Delsarte–Yudin and Cohn–Woo three-point bounds for 22 axes on ℝP⁹ with the frame potential (1 − r²)⁵

N = 22 undirected axes in ℝ¹⁰ act as classical particles. Two at an angle θ have the distance r = sin θ. The energy E sums (1 − r²)⁵ over all 231 pairs, and E₀ is its minimum.

Bounds are rounded outwards (lower ones down, upper ones up). The percentages that pairs and triples leave or close come from the printed bounds.

With t = cos²θ, a pair has f(t) = t⁵. The zonal polynomials of ℝP⁹ are P₁ = (10t − 1)/9, P₂ = (56t² − 24t + 1)/33, P₃ = (1344t³ − 1120t² + 210t − 5)/429, P₄ = (8448t⁴ − 10752t³ + 4032t² − 448t + 7)/1287, … By the addition theorem, each structure factor S_k = 1 + (1/11) Σ_pairs P_k(t) is a sum of squares. For h = Σ c_k P_k,
E = 242 c₀ − 11 h(1) + Σ_pairs (f − h) + 11 Σ_(k≥1) c_k S_k,
so E₀ ≥ 242 c₀ − 11 h(1) if h ≤ f and c₁, c₂, … ≥ 0.

Where should h touch f? The uniform moments are ⟨t^j⟩ = 1/10, 1/40, … If S₁ to S_m vanished, a particle's 21 partners would have Σ t^j = 22⟨t^j⟩ − 1 = 6/5, −9/20, … up to j = m. Rule m, the Gauss or Radau quadrature for these sums, puts w partners at each root t of a polynomial. As f's derivatives are nonnegative, its Hermite interpolant there is an h ≤ f. Each has c_k ≥ 0, and proves E₀ ≥ 11 Σ w f. The last column is the rule's own 1 + Σ w P_(m+1)(t), which no real configuration can make negative. All entries are calculated from the unrounded t and w.
m | polynomial | t (w) | f(t) | lower bound | S_(m+1)
1 | 35t − 2 | 2/35 (21) | 6.093×10⁻⁷ | 0.0001407 | 0.88
At m = 2, the rule has a root outside (0, 1). Rule 1 has S₃ = 1.2, S₄ = 0.88, S₅ = 1.1, S₆ = 0.97, S₇ = 1.0, and nothing negative up to k = 12, so by duality those degrees add nothing.

The tangent at t = 0.06 is, to 9 decimals,
h = 0.000000778 + 0.0000648(t − 0.06)
= −0.00000311 + 0.0000648t
= 0.00000337 + 0.00005832 P₁.
Here f − h = (t − 0.06)² f⁽²⁾(ξ)/2 ≥ 0, h(1) = 0.00006169 and E₀ ≥ 0.000136.

Rule 1 needs equiangular axes with Σ_z (x·z)(z·y) = (11/5) x·y. Among the 20 triangles on a pair, positive minus negative products of cosines would number (1/5)/√t = 0.8367, so 10.418 would be positive, which isn't an integer. About one particle, each of its partners would see others at azimuthal cosines 0.193 (×10.418), −0.314 (×9.582), so (from the unrounded values) their structure factors on S⁸ would start 0, 0, 1.07, 0.84, 1.11, 1.21.

For three distinct particles x, y, z let u = x·y, v = x·z, p = y·z − uv and q = (1 − u²)(1 − v²). The zonal polynomials of the azimuths about x become Q₀ = 1, Q₁ = p, Q₂ = (9p² − q)/8, Q₃ = (11p³ − 3pq)/8, Q₄ = (143p⁴ − 66p²q + 3q²)/80, Q₅ = (39p⁵ − 26p³q + 3pq²)/16, … Averaged over triples, for i, j of the parity of k, M_k[i, j] = 20⟨u^i v^j Q_k⟩ + ⟨u^(i+j) (1 − u²)^k⟩ is positive semidefinite, by the same addition theorem, and the Gram determinant requires q ≥ p². A semidefinite program adds this up to total degree D, and interval arithmetic verifies its bound.
D | moments | nearest shells t (w) with w > 0.06, uncertified | lower bound | seconds
8 | 14 | 0.06 (21) | no gain | 0.4
12 | 33 | 0.06 (21) | no gain | 0.8
16 | 63 | 0.06 (21) | no gain | 1.7
20 | 107 | 0.06 (21) | no gain | 7.6

The best of 1000 numerical descents has, numerically, 15 kinds of site, with t from 0.007 to 0.076. Its verified energy gives 0.0001407 ≤ E₀ ≤ 0.0002068. Pairs alone leave 32% of the upper bound. Triples close 0% of that at D = 8, 0% at D = 12, 0% at D = 16 and 0% at D = 20, leaving 32%.